Weighted Anderson clusters for the spin-½ Heisenberg double sawtooth chain

Each cell n ∈ ℤ has spins aₙ, bₙ and cₙ of length ½ (ħ = 1), and

H = Σₙ [aₙ·bₙ + aₙ·cₙ + bₙ·aₙ₊₁ + cₙ·aₙ₊₁ + aₙ·aₙ₊₁].

Bound the ground-state energy per cell, e, by sharing each coupling among its copies in a finite cluster, equally and then optimally.

Gaps come from the printed, rounded bounds.

If the translates of K add up to H, then e is at least K's lowest level. All bounds are verified and rounded outwards. On the consecutive sites a₁, b₁, c₁, a₂ (written a₁…a₂), equal shares give

K = a₁·b₁ + a₁·c₁ + b₁·a₂ + c₁·a₂ + a₁·a₂.

For total spin 0, with a₁ + b₁ of length 0 or 1, the matrix is [[−3/2, −√3/4], [−√3/4, −1]]. The sectors of K begin at −1.75 for total spin 0 (2 multiplets), −0.75 for 1 (3) and 1.25 for 2 (1). So e ≥ −1.75.

On a₁…c₂, equal shares give

K = (1/2) (a₁·b₁ + a₂·b₂ + a₁·c₁ + a₂·c₂) + b₁·a₂ + c₁·a₂ + a₁·a₂.

The sectors of K begin at −1.25 for total spin 0 (5 multiplets), −(7 + √17)/8 ≈ −1.3904 for 1 (9), −1.193 for 2 (5) and 1.25 for 3 (1). So e ≥ −1.391.

The lowest multiplet has ⟨a₁·b₁⟩ = −0.50 and ⟨a₂·b₂⟩ = −0.28; ⟨a₁·c₁⟩ = −0.50 and ⟨a₂·c₂⟩ = −0.28. To first order, moving part of a positive coupling to a copy with a higher mean raises the level. Optimizing and rounding gives

K = 0.36 a₁·b₁ + 0.64 a₂·b₂ + 0.36 a₁·c₁ + 0.64 a₂·c₂ + b₁·a₂ + c₁·a₂ + a₁·a₂.

The sectors of K begin at −1.11 for total spin 0, −1.336 for 1, −1.3392 for 2 and 1.25 for 3. So e ≥ −1.340. This cluster's −1.337 in the table below uses the shares before rounding.

Matrix-product states of bond dimension χ give e ≤ −1.193 (χ = 2), −1.2895 (χ = 4) and −1.2935 (χ = 8 to 48). For 13 of the 28 clusters tried, picked by their results, the table has the lower bound with equal shares, that level's total spin, and the bound with optimized shares. A gap is the distance to −1.2935 as a fraction of |e| ≈ 1.2935.

cluster | spins | states | equal shares | total spin | gap | optimized | gap | time
a₁…a₂ | 4 | 16 | −1.75 | 0 | 35% | −1.75 | 35% | 0.01 s
a₁…b₂ | 5 | 32 | −1.617 | ½ | 25% | −1.617 | 25% | 0.01 s
a₁…c₂ | 6 | 64 | −1.391 | 1 | 7.5% | −1.337 | 3.4% | 0.02 s
a₁…a₃ | 7 | 128 | −1.5 | ½ | 16% | −1.3016 | 0.63% | 0.04 s
a₁…b₃ | 8 | 256 | −1.455 | 1 | 12% | −1.3007 | 0.56% | 0.1 s
a₁…c₃ | 9 | 512 | −1.391 | 3/2 | 7.5% | −1.2992 | 0.44% | 0.2 s
a₁…a₄ | 10 | 1024 | −1.430 | 1 | 11% | −1.2958 | 0.18% | 0.3 s
a₁…b₄ | 11 | 2048 | −1.402 | 3/2 | 8.4% | −1.2958 | 0.18% | 0.8 s
b₁…c₄ | 11 | 2048 | −1.343 | 5/2 | 3.8% | −1.2991 | 0.43% | 2 s
c₁…a₅ | 11 | 2048 | −1.402 | 3/2 | 8.4% | −1.2958 | 0.18% | 0.8 s
a₁…c₄ | 12 | 4096 | −1.367 | 2 | 5.7% | −1.2957 | 0.17% | 3 s
a₁…a₅ | 13 | 8192 | −1.396 | 3/2 | 7.9% | −1.2948 | 0.10% | 3 s
a₁…b₅ | 14 | 16384 | −1.376 | 2 | 6.4% | −1.2948 | 0.10% | 44 s

So −1.2948 ≤ e ≤ −1.2935. The lower bound comes from the row a₁…a₅, by a separate certificate that is not printed. Optimized, a₁…c₂ already beats the −1.343 of eleven spins with equal shares. The cluster b₁…c₄, which cuts a₁·b₁, a₁·c₁, a₁·a₂ on the left and b₄·a₅, c₄·a₅, a₄·a₅ on the right, leaves an optimized gap of 0.0056, which is 2.4 times the 0.0023 of a₁…b₄, which cuts b₀·a₁, c₀·a₁, a₀·a₁ on the left and a₄·c₄, b₄·a₅, a₄·a₅ on the right.

On a₁…a₅, the rounded shares below, listed from left to right, prove e ≥ −1.3003. This cluster's −1.2948 in the table above uses the shares before rounding. At the optimum, some state of the lowest level gives all copies of a term one mean. The means are uncertified.

term | copies' means at equal shares | new shares | common mean at the optimum | trial state
aₙ·bₙ | −0.50, −0.35, −0.35, −0.34 | 0.05, 0.31, 0.4, 0.24 | −0.356 | −0.356
aₙ·cₙ | −0.50, −0.35, −0.35, −0.34 | 0.05, 0.31, 0.4, 0.24 | −0.356 | −0.356
bₙ·aₙ₊₁ | −0.34, −0.35, −0.35, −0.50 | 0.24, 0.4, 0.31, 0.05 | −0.356 | −0.356
cₙ·aₙ₊₁ | −0.34, −0.35, −0.35, −0.50 | 0.24, 0.4, 0.31, 0.05 | −0.356 | −0.356
aₙ·aₙ₊₁ | 0.17, 0.12, 0.12, 0.17 | 0.16, 0.34, 0.34, 0.16 | 0.130 | 0.129

Periodic rings have the uncertified energies per cell −1.2914 for 3 cells (above [−1.2948, −1.2935]), −1.2937 for 4 (inside) and −1.293579 for 5 (inside).

With coupling J on aₙ·aₙ₊₁, the cluster a₁…c₂ has these rounded best shares. The upper bounds use χ ≤ 16.

J | equal-share bound | shares of aₙ·bₙ | aₙ·cₙ | e ≥ | e ≤
0.25 | −1.564 | 0.1, 0.9 | 0.1, 0.9 | −1.444 | −1.409
0.5 | −1.504 | 0.2, 0.8 | 0.2, 0.8 | −1.400 | −1.367
1.5 | −1.432 | 0.6, 0.4 | 0.6, 0.4 | −1.364 | −1.243
2 | −1.727 | 1, 0 | 1, 0 | −1.5 | −1.241